Sums of squares for a spin-½ chain of period two with YXY, XZ, ZZ and Z terms

Each cell n ∈ ℤ has two spins ½, with Pauli matrices (Xₙ, Yₙ, Zₙ) and (X′ₙ, Y′ₙ, Z′ₙ), and

H = Σₙ [−Y′ₙXₙ₊₁Y′ₙ₊₁ + X′ₙZₙ₊₁ + 0.5 Z′ₙZₙ₊₁ − 0.25 Z′ₙ].

Bound the ground-state energy per cell, e, by writing H as a constant plus squares.

Bounds are rounded outwards (lower ones down, upper ones up), but values after ≈ are rounded to the nearest. Gaps come from the printed numbers.

Term by term, e ≥ −2.75. Anticommuting terms do better: (−Y′₁X₂Y′₂ + X′₂Z₃ + 0.5Z′₂Z₃)² = 2.25, which leaves −0.25Z′₁, so e ≥ −0.25 − 1.5 = −1.75.

A square A†A has a nonnegative mean, and a Pauli string's lies in [−1, 1]. Write ≃ for equality once summed over translates.
A = 6 − Z′₂ + 4X′₂Z₃ + 2Z′₂Z₃ − 4Y′₁X₂Y′₂ has A†A = 73 − 12Z′₂ − 4Z₃ + 48X′₂Z₃ + 24Z′₂Z₃ − 48Y′₁X₂Y′₂ ≃ 73 − 4Z₁ − 12Z′₁ + 48X′₁Z₂ + 24Z′₁Z₂ − 48Y′₁X₂Y′₂.
The summand of H is then ≃ (1/48) A†A − 73/48 + (1/12) Z₁, so e ≥ −73/48 − 1/12 = −77/48 ≈ −1.6042.

Matrix-product states of bond dimension χ give e ≤ −1.579440 (χ = 2) and −1.579442 (χ = 4 to 32). The best product state found has −1.250000, which puts the correlation energy at about 0.329442. Gaps to −1.579442 below are fractions of that.

A semidefinite program finds the best squares built from all strings, of limited length, in a window of sites (ordered 1, 1′, 2, …), with leftover terms of H bounded by their size:

most factors | most sites spanned | window | strings | e ≥ | gap | time
1 | 1 | 4 | 13 | −2.25001 | 204% | 0.02 s
1 | 1 | 12 | 37 | −2.25001 | 204% | 0.03 s
2 | 2 | 4 | 40 | −2.128 | 167% | 0.04 s
2 | 2 | 10 | 112 | −1.5808 | 0.41% | 0.8 s
2 | 3 | 6 | 100 | −1.57985 | 0.12% | 0.4 s
3 | 3 | 4 | 112 | −2.128 | 167% | 0.2 s
3 | 3 | 6 | 208 | −1.579451 | 0.0027% | 4 s
2 | 3 | 10 | 184 | −1.57980 | 0.11% | 6 s

So −1.579451 ≤ e ≤ −1.579442. The lower bound comes from the row (3, 3, 6), by a separate certificate that is not printed. The row (2, 3, 6) falls from −1.57985 to −1.5813 when the squares may not use Z′ₙZₙ₊₁ anywhere, −1.5812 without Y′ₙ, −1.5810 without Y′ₙXₙ₊₁, −1.5808 without X′ₙZₙ₊₁, −1.57989 without Y′ₙZ′ₙ₊₁, −1.57989 without XₙZ′ₙ, −1.57989 without XₙX′ₙ and −1.57987 without XₙZₙ₊₁. Other strings, which it uses no more than these, were not tested.

uncertified mean | best row's optimum | trial state
Y′ₙXₙ₊₁Y′ₙ₊₁ | 0.603 | 0.603
X′ₙZₙ₊₁ | −0.653 | −0.653
Z′ₙZₙ₊₁ | −0.454 | −0.454
Z′ₙ | 0.386 | 0.386
Zₙ | −0.796 | −0.796